Consistent marginals for the spin-1 Heisenberg J₁–J₂ chain with four-spin exchange

Each site n ∈ ℤ has a spin Sₙ of length 1 (ħ = 1), and

H = Σₙ [Sₙ·Sₙ₊₁ + 0.25 Sₙ·Sₙ₊₂ + (Sₙ·Sₙ₊₃)(Sₙ₊₁·Sₙ₊₂)].

Bound the ground-state energy per site, e, by requiring a cluster's density matrix to look translation invariant.

Gaps and percentages come from the printed, rounded numbers, unless stated otherwise.

On S₁…S₄, sharing each term equally among its copies gives

K = (1/3) (S₁·S₂ + S₂·S₃ + S₃·S₄) + (1/8) (S₁·S₃ + S₂·S₄) + (S₁·S₄)(S₂·S₃),

whose translates add up to H. The lowest sectors of K begin at −2.052 for total spin 1 (6 multiplets), −2.6831 for 2 (6) and −0.935 for 3 (3). So e ≥ −2.684 (bounds are verified and rounded outwards). Averaged over translations, the true state has the same reduced density matrix (marginal) on S₁S₂S₃ and S₂S₃S₄, and minimizing ⟨K⟩ under that condition raises the bound to −1.977. To see what matters, each row below requires one more operator to have the same mean on all its copies in the cluster. Each was picked for its gain and simplicity, from up to 13 tried at that step.

operator | copies' means in the previous optimal density matrix | e ≥ | part of the full gain so far | lost if only this row is dropped (from unrounded values)
Sₙ·Sₙ₊₁ | −0.08, −1.99, −0.08 | −2.111 | 81% | 1%
{Sₙ₊₁·Sₙ, Sₙ·Sₙ₊₂} (anticommutator) | −1.05, −0.41 | −2.067 | 87% | 8%
(Sₙ·Sₙ₊₁)² | 1.53, 2.15, 1.59 | −2.034 | 92% | 12%
{Sₙ·Sₙ₊₂, Sₙ₊₂·Sₙ₊₁} (anticommutator) | 0.20, −1.13 | −1.977 | 100% | 8%

The multipliers of these conditions add terms that cancel between translates. Rounded, they give the certificate

K′ = 0.2 S₁·S₂ + 0.6 S₂·S₃ + 0.2 S₃·S₄ + 0.125 S₁·S₃ + 0.125 S₂·S₄ + (S₁·S₄)(S₂·S₃) − 0.1 {S₂·S₁, S₁·S₃} + 0.1 {S₃·S₂, S₂·S₄} − 0.15 (S₁·S₂)² + 0.3 (S₂·S₃)² − 0.15 (S₃·S₄)² + 0.1 {S₁·S₃, S₃·S₂} − 0.1 {S₂·S₄, S₄·S₃}.

The lowest sectors of K′ begin at −1.338 for total spin 0, −2.0142 for 1 and −1.969 for 2. So e ≥ −2.015. The last row's −1.977 uses the multipliers before rounding, in a separate certificate.

Matrix-product states of bond dimension χ give e ≤ −1.491 (χ = 2), −1.538 (χ = 4), −1.580 (χ = 8), −1.592 (χ = 16) and −1.608 (χ = 32). The best product state found has −1.243, so the correlation energy is about 0.365. The table's three lower bounds impose no condition, equal means for the terms of H, and equal marginals. The gap from the third to −1.608 is given relative to the correlation energy.

cluster | states | no condition | terms of H | marginals | gap | time
S₁…S₄ | 81 | −2.684 | −2.111 | −1.977 | 101% | 0.1 s
S₁…S₅ | 243 | −1.918 | −1.888 | −1.835 | 62% | 0.1 s
S₁…S₆ | 729 | −1.840 | −1.813 | −1.797 | 52% | 0.3 s
S₁…S₇ | 2187 | −1.868 | −1.759 | −1.717 | 30% | 4 s

Hence −1.717 ≤ e ≤ −1.608. The lower bound comes from the marginals on S₁…S₇, by a separate certificate that is not printed. On S₁…S₇, operators outside H close 28% of the gap left at −1.759.

uncertified mean | optimum on 4 spins | on 7 | trial state
Sₙ·Sₙ₊₁ | −0.628 | −0.896 | −0.855
Sₙ·Sₙ₊₂ | −0.306 | −0.359 | −0.338
(Sₙ·Sₙ₊₃)(Sₙ₊₁·Sₙ₊₂) | −1.272 | −0.731 | −0.669
{Sₙ₊₁·Sₙ, Sₙ·Sₙ₊₂} | 0.323 | −0.278 | −0.346
(Sₙ·Sₙ₊₁)² | 1.452 | 1.642 | 1.663
{Sₙ·Sₙ₊₂, Sₙ₊₂·Sₙ₊₁} | 0.323 | −0.278 | −0.346

The optimum has entropy 2.81 bits on S₁…S₄ but 3.44 on S₁S₂S₃, a drop that no translation-invariant state can have. On S₁…S₇ the drop is 0.53 bits.

With coefficient g on O = (Sₙ·Sₙ₊₃)(Sₙ₊₁·Sₙ₊₂), equal marginals within S₁…S₆ and freshly optimized trial states with χ ≤ 16 give:

g | e ≥ | e ≤ | product state | gap | ⟨O⟩ at the optimum | in the trial state
0.25 | −1.237 | −1.180 | −0.832 | 16% | −0.583 | −0.255
0.5 | −1.410 | −1.279 | −0.966 | 42% | −0.746 | −0.561
1 | −1.797 | −1.592 | −1.243 | 59% | −0.789 | −0.690
1.5 | −2.194 | −1.947 | −1.522 | 58% | −0.799 | −1.160
2 | −2.730 | −2.529 | −2.000 | 38% | −1.259 | −1.169